Anticommuting sets for a multi-spin Ising model in a transverse field on a graph of five sites and seven bonds

Each site has a spin ½ with Pauli matrices X, Y, Z, and a string is a product of these. Enclose the lowest eigenvalue E₀ of
  (a) H = −Z₁Z₂Z₃ − Z₂Z₃Z₄ − Z₂Z₃Z₅ − 4X₁ − 4X₂ − 4X₃ − 4X₄ − 4X₅
  (b) H = −2Z₁Z₂Z₃ − 2Z₂Z₃Z₄ − 2Z₂Z₃Z₅ − 5X₁ − 5X₂ − 5X₃ − 5X₄ − 5X₅
  (c) H = −3Z₁Z₂Z₃ − 3Z₂Z₃Z₄ − 3Z₂Z₃Z₅ − 2X₁ − 2X₂ − 2X₃ − 2X₄ − 2X₅

Bounds are rounded outwards (lower ones down, upper ones up). Percentages come from the rounded numbers as printed.

(a) Giving each term its own lowest eigenvalue, E₀ ≥ −23. These terms anticommute:
  Z₁Z₂Z₃ with X₁, X₂, X₃
  Z₂Z₃Z₄ with X₂, X₃, X₄
  Z₂Z₃Z₅ with X₂, X₃, X₅
A sum Σ aP of mutually anticommuting strings squares to Σ a², so it is at least −√(Σ a²). Splitting the terms into such groups,
  −4X₃ − Z₁Z₂Z₃ ≥ −√(16 + 1) = −√17
  −4X₄ − Z₂Z₃Z₄ ≥ −√(16 + 1) = −√17
  −4X₅ − Z₂Z₃Z₅ ≥ −√(16 + 1) = −√17
  −4X₁ − 4X₂ ≥ −8 (term by term)
and E₀ ≥ −8 − 3√17 ≥ −20.3694.

Putting a = ⟨P⟩ gives Σ⟨P⟩² ≤ 1 on any such set. These inequalities can be added with weights, even where the sets overlap. The weighted sets
  2 × {Z₁Z₂Z₃, X₁}
  1 × {Z₁Z₂Z₃, X₂}
  1 × {Z₂Z₃Z₄, X₃}
  2 × {Z₂Z₃Z₄, X₄}
  1 × {Z₂Z₃Z₅, X₂}
  1 × {Z₂Z₃Z₅, X₃}
  2 × {Z₂Z₃Z₅, X₅}
add up to 3⟨Z₁Z₂Z₃⟩² + 3⟨Z₂Z₃Z₄⟩² + 4⟨Z₂Z₃Z₅⟩² + 2⟨X₁⟩² + 2⟨X₂⟩² + 2⟨X₃⟩² + 2⟨X₄⟩² + 2⟨X₅⟩² ≤ 10. By Cauchy–Schwarz, with each squared coupling divided by its coefficient in that sum,
  ⟨H⟩² ≤ 10·(1/3 + 1/3 + 1/4 + 16/2 + 16/2 + 16/2 + 16/2 + 16/2) = 2455/6,
so E₀ ≥ −20.2279.

For an upper bound, take the state with X₁ = X₂ = X₃ = X₄ = X₅ = 1. Only products of the fixed strings have nonzero means, so ⟨Z₁Z₂Z₃⟩ = ⟨Z₂Z₃Z₄⟩ = ⟨Z₂Z₃Z₅⟩ = 0. This gives ⟨H⟩ = −4 − 4 − 4 − 4 − 4 = −20.

Hence −20.2279 ≤ E₀ ≤ −20, a gap of 1.1% of the trial energy's depth below the spectrum's mean (at 0). Numerically (uncertified) E₀ ≈ −20.1256, so the upper bound has 55% of the slack. In the numerical ground state the sets have Σ⟨P⟩² ≈ 1.00, 0.99, 0.99, 1.00, 0.99, 0.99, 1.00. Equality in the bound would need, among other things, ⟨Z₁Z₂Z₃⟩ ≈ 0.16, ⟨Z₂Z₃Z₄⟩ ≈ 0.16 and ⟨Z₂Z₃Z₅⟩ ≈ 0.12, where that state has 0.08, 0.08 and 0.08.

(b) Term by term, E₀ ≥ −31. Grouping the terms,
  −5X₃ − 2Z₁Z₂Z₃ ≥ −√(25 + 4) = −√29
  −5X₄ − 2Z₂Z₃Z₄ ≥ −√(25 + 4) = −√29
  −5X₅ − 2Z₂Z₃Z₅ ≥ −√(25 + 4) = −√29
  −5X₁ − 5X₂ ≥ −10 (term by term)
and E₀ ≥ −10 − 3√29 ≥ −26.1555.

The weighted sets
  3 × {Z₁Z₂Z₃, X₁}
  2 × {Z₁Z₂Z₃, X₂}
  2 × {Z₂Z₃Z₄, X₃}
  3 × {Z₂Z₃Z₄, X₄}
  1 × {Z₂Z₃Z₅, X₂}
  1 × {Z₂Z₃Z₅, X₃}
  3 × {Z₂Z₃Z₅, X₅}
add up to 5⟨Z₁Z₂Z₃⟩² + 5⟨Z₂Z₃Z₄⟩² + 5⟨Z₂Z₃Z₅⟩² + 3⟨X₁⟩² + 3⟨X₂⟩² + 3⟨X₃⟩² + 3⟨X₄⟩² + 3⟨X₅⟩² ≤ 15. By Cauchy–Schwarz,
  ⟨H⟩² ≤ 15·(4/5 + 4/5 + 4/5 + 25/3 + 25/3 + 25/3 + 25/3 + 25/3) = 661,
so E₀ ≥ −√661 ≥ −25.7100.

For an upper bound, take these blocks side by side (unnormalized, with Z = 1 on ↑):
  |↑⟩ + |↓⟩ on site 1, with ⟨X₁⟩ = 1, ⟨Z₁⟩ = 0
  7|↑↑↑⟩ + 6|↑↑↓⟩ + 6|↑↓↑⟩ + 7|↑↓↓⟩ + 6|↓↑↑⟩ + 7|↓↑↓⟩ + 7|↓↓↑⟩ + 6|↓↓↓⟩ on sites 2, 3 and 5, with ⟨X₂⟩ = ⟨X₃⟩ = ⟨X₅⟩ = 84/85, ⟨Z₂Z₃⟩ = 0, ⟨Z₂Z₃Z₅⟩ = 13/85
  |↑⟩ + |↓⟩ on site 4, with ⟨X₄⟩ = 1, ⟨Z₄⟩ = 0
A term's mean is the product of its parts' means in the blocks. This gives ⟨H⟩ = −2·(13/85) − 5 − 5·(84/85) − 5·(84/85) − 5 − 5·(84/85) = −2136/85 ≤ −25.1294.

Hence −25.7100 ≤ E₀ ≤ −25.1294, a gap of 2.3% of the trial energy's depth below the spectrum's mean (at 0). Numerically E₀ ≈ −25.4052, so the lower bound has 52% of the slack. In the ground state the sets have Σ⟨P⟩² ≈ 1.00, 0.97, 0.97, 1.00, 0.97, 0.97, 1.00. Equality in the bound would need, among other things, ⟨Z₁Z₂Z₃⟩ ≈ 0.23, ⟨Z₂Z₃Z₄⟩ ≈ 0.23 and ⟨Z₂Z₃Z₅⟩ ≈ 0.23, where that state has 0.14, 0.14 and 0.14.

(c) Term by term, E₀ ≥ −19. Grouping the terms,
  −2X₃ − 3Z₁Z₂Z₃ ≥ −√(4 + 9) = −√13
  −2X₄ − 3Z₂Z₃Z₄ ≥ −√(4 + 9) = −√13
  −2X₅ − 3Z₂Z₃Z₅ ≥ −√(4 + 9) = −√13
  −2X₁ − 2X₂ ≥ −4 (term by term)
and E₀ ≥ −4 − 3√13 ≥ −14.8167.

The weighted sets
  3 × {Z₁Z₂Z₃, X₁}
  2 × {Z₁Z₂Z₃, X₂}
  2 × {Z₂Z₃Z₄, X₃}
  3 × {Z₂Z₃Z₄, X₄}
  1 × {Z₂Z₃Z₅, X₂}
  1 × {Z₂Z₃Z₅, X₃}
  3 × {Z₂Z₃Z₅, X₅}
add up to 5⟨Z₁Z₂Z₃⟩² + 5⟨Z₂Z₃Z₄⟩² + 5⟨Z₂Z₃Z₅⟩² + 3⟨X₁⟩² + 3⟨X₂⟩² + 3⟨X₃⟩² + 3⟨X₄⟩² + 3⟨X₅⟩² ≤ 15. By Cauchy–Schwarz,
  ⟨H⟩² ≤ 15·(9/5 + 9/5 + 9/5 + 4/3 + 4/3 + 4/3 + 4/3 + 4/3) = 181,
so E₀ ≥ −√181 ≥ −13.4537.

For an upper bound, start from the state with X₁ = X₂ = X₃ = X₄ = X₅ = 1. With c = cos θ and s = sin θ, U = exp(iθG/2) has U†PU = cP + i·sPG if P anticommutes with G. Apply U in turn for
  G = Z₁Z₂Y₃, c₁ = 15/17, s₁ = 8/17
  G = Z₂Z₃Y₅, c₂ = 15/17, s₂ = 8/17
  G = Z₂Z₃Y₄, c₃ = 15/17, s₃ = 8/17
Only products of the fixed strings have nonzero means in the starting state, so ⟨Z₁Z₂Z₃⟩ = s₁ = 8/17, ⟨Z₂Z₃Z₄⟩ = s₃ = 8/17, ⟨Z₂Z₃Z₅⟩ = s₂ = 8/17, ⟨X₁⟩ = c₁ = 15/17, ⟨X₂⟩ = ⟨X₃⟩ = c₁c₂c₃ = 3375/4913, ⟨X₄⟩ = c₃ = 15/17, ⟨X₅⟩ = c₂ = 15/17. This gives ⟨H⟩ = −3·(8/17) − 3·(8/17) − 3·(8/17) − 2·(15/17) − 2·(3375/4913) − 2·(3375/4913) − 2·(15/17) − 2·(15/17) ≤ −12.2772.

Hence −13.4537 ≤ E₀ ≤ −12.2772, a gap of 9.6% of the trial energy's depth below the spectrum's mean (at 0). Numerically E₀ ≈ −12.5300, so the lower bound has 79% of the slack. In the ground state the sets have Σ⟨P⟩² ≈ 0.95, 0.76, 0.76, 0.95, 0.76, 0.76, 0.95. Equality in the bound would need, among other things, ⟨Z₁Z₂Z₃⟩ ≈ 0.67, ⟨Z₂Z₃Z₄⟩ ≈ 0.67 and ⟨Z₂Z₃Z₅⟩ ≈ 0.67, where that state has 0.59, 0.59 and 0.59.